Certifying the spin gap of a C₁₀H₁₀ dianion with one heptagon in the Pariser–Parr–Pople model

The neutral parent is C₁₀H₁₀, with the SMILES C=C1C=CC=CC(=C)C1=C. Its 10 carbons, numbered in that order, have one π orbital each, and the 10 bonds are 1–2–…–8, 9–10, 2–9 and 7–9. The Hamiltonian is H = −t Σ hᵢⱼ + U Σ nᵢ↑nᵢ↓ + Σ Vᵢⱼ(nᵢ − 1)(nⱼ − 1), where hᵢⱼ = Σσ (c†ᵢσ cⱼσ + h.c.) hops along a bond. Here t = 2.4 eV and U = 11.13 eV. The geometry is idealized as flat, with bonds of 1.4 Å, regular rings and radial bonds from the rings. The last sum has each pair of atoms once. At r Å apart, Vᵢⱼ is the Mataga–Nishimoto form U/(1 + Ur/14.4) rounded to 0.01 eV, which at the shortest distances gives 5.35 eV at 1.40 Å, 3.93 eV at 2.37 Å and 3.77 eV at 2.523 Å.

For 12 π electrons in this finite lattice model, E(S) is the lowest energy with total spin S. Which spin lies lowest, and by how much?

Bounds are rounded outwards (lower ones down, upper ones up). Gaps and ratios come from the rounded numbers.

The Hückel levels are −5.393, −3.677, −3.555, −1.332, −0.834, 0.747, 1.925, 2.400, 4.511 and 5.208 eV, so 12 free electrons close a shell below a gap of 1.178 eV. Atom by atom, the frontier orbitals are (0.49, −0.15, −0.34, 0.26, 0.26, −0.34, −0.15, 0.49, −0.10, 0.34) at 0.747 eV and (0.12, −0.10, 0.41, −0.23, −0.23, 0.41, −0.10, 0.12, −0.45, 0.56) at 1.925 eV. The table has the first four of the five possible spins.

S | multiplets | free electrons | E(S) ≤ (Lanczos vector)
0 | 13,860 | −28.09 | 4.276
1 | 20,790 | −26.91 | 5.011
2 | 8,250 | −23.68 | 7.064
3 | 1,155 | −17.83 | 10.814

The trial states suggest Δ = E(1) − E(0) ≈ 0.735 eV, but a positive lower bound on Δ needs a lower bound on E(1) above 4.276 eV. We minimize ⟨H⟩ over moments for which ⟨A†B⟩ is a positive semidefinite matrix, and verify the dual solution in interval arithmetic. The sector enters as ⟨A†Z⟩ = 0 for Z = Σnᵢ − 12 and the total Sᶻ − S and S⁺, which annihilate a multiplet's top state. Moments are averaged over the symmetry (1↔8, 2↔7, 3↔6, 4↔5). Rung 0 draws A and B from 1, cᵢσ, nᵢ, nᵢ↑nᵢ↓, cᵢ↑cᵢ↓ and the spins Sᵢ, and each later rung adds a family, all together with adjoints, spin-rotated images and i ↔ j.

rung | added | moments | seconds | E(0) ≥ | E(1) ≥ | Δ ≥ | Δ ≤
0 | – | 183 and 331 | 0.3 | −4.070 | −2.799 | −7.075 | 9.081
1 | nᵢ↓cᵢ↑ on the 10 atoms | 254 and 473 | 0.4 | 0.794 | 1.458 | −2.818 | 4.217
2 | c†ᵢσ cⱼσ′ and cᵢσ cⱼσ′ on the 10 bonds | 544 and 1235 | 3.1 | 2.495 | 3.241 | −1.035 | 2.516
3 | Sᶻᵢcⱼ↑ + S⁻ᵢcⱼ↓ on the 10 bonds | 772 and 1691 | 5.4 | 3.037 | 3.729 | −0.547 | 1.974
4 | nᵢcⱼ↑ on the 10 bonds | 1134 and 2428 | 16 | 3.291 | 4.008 | −0.268 | 1.720
5 | c†ⱼ↓cᵢ↑cᵢ↓ on the 10 bonds | 1624 and 3408 | 30 | 3.489 | 4.155 | −0.121 | 1.522

No rung proves Δ > 0: the last leaves 0.856 eV between the bounds on E(1), which is 1.2 times the expected gap. The differences of each rung's two lower bounds, 0.664, 0.746, 0.692, 0.717 and 0.666 eV from rung 1 on, are only estimates. At rung 3, a rotation-invariant mixture with only ⟨S²⟩ ≥ 2 has 772 moments and gives E(1) ≥ 3.035 eV, a loss of 0.694 eV. Keeping Sᶻ = 1 but dropping the condition on S⁺ gives 3.727 eV, a loss of 0.002 eV.

Some uncertified moments at rung 5, beside the symmetry-averaged trial states', are:

moment | S = 0, optimum | S = 0, trial | S = 1, optimum | S = 1, trial
⟨Sᶻ₁⟩ | 0.000 | 0.000 | 0.179 | 0.140
⟨Sᶻ₂⟩ | 0.000 | 0.000 | 0.021 | −0.017
⟨Sᶻ₃⟩ | 0.000 | 0.000 | 0.118 | 0.192
⟨Sᶻ₄⟩ | 0.000 | 0.000 | 0.059 | 0.017
⟨Sᶻ₉⟩ | 0.000 | 0.000 | 0.042 | 0.066
⟨Sᶻ₁₀⟩ | 0.000 | 0.000 | 0.203 | 0.269
⟨h₁₂⟩ | 1.249 | 1.289 | 1.177 | 1.326
⟨h₂₃⟩ | 0.996 | 1.010 | 0.937 | 0.810
⟨h₂₉⟩ | 0.816 | 0.741 | 0.873 | 0.870
⟨h₃₄⟩ | 1.094 | 1.068 | 1.101 | 1.099
⟨h₄₅⟩ | 1.159 | 1.215 | 1.087 | 1.194
⟨h₉,₁₀⟩ | 1.354 | 1.435 | 1.156 | 1.063
electrons per orbital at −0.834 | 1.897 | 1.920 | 1.837 | 1.878
electrons per orbital at 0.747 | 1.630 | 1.765 | 1.114 | 1.042
electrons per orbital at 1.925 | 0.306 | 0.236 | 0.744 | 0.990
electrons per orbital at 2.400 | 0.243 | 0.166 | 0.409 | 0.152

For the plain Hubbard model on the same graph, in units of t, the first rungs give these lower bounds on Δ.

model | E(0) ≤ | E(1) ≤ | difference | rung 1 | rung 2 | rung 3 | rung 4
Hubbard, U = 1t | −8.214 | −7.856 | 0.358 | 0.154 | 0.183 | 0.274 | 0.297
Hubbard, U = 2t | −5.057 | −4.784 | 0.273 | −0.264 | −0.154 | 0.051 | 0.097
Hubbard, U = 4t | 0.493 | 0.676 | 0.183 | −0.929 | −0.627 | −0.277 | −0.206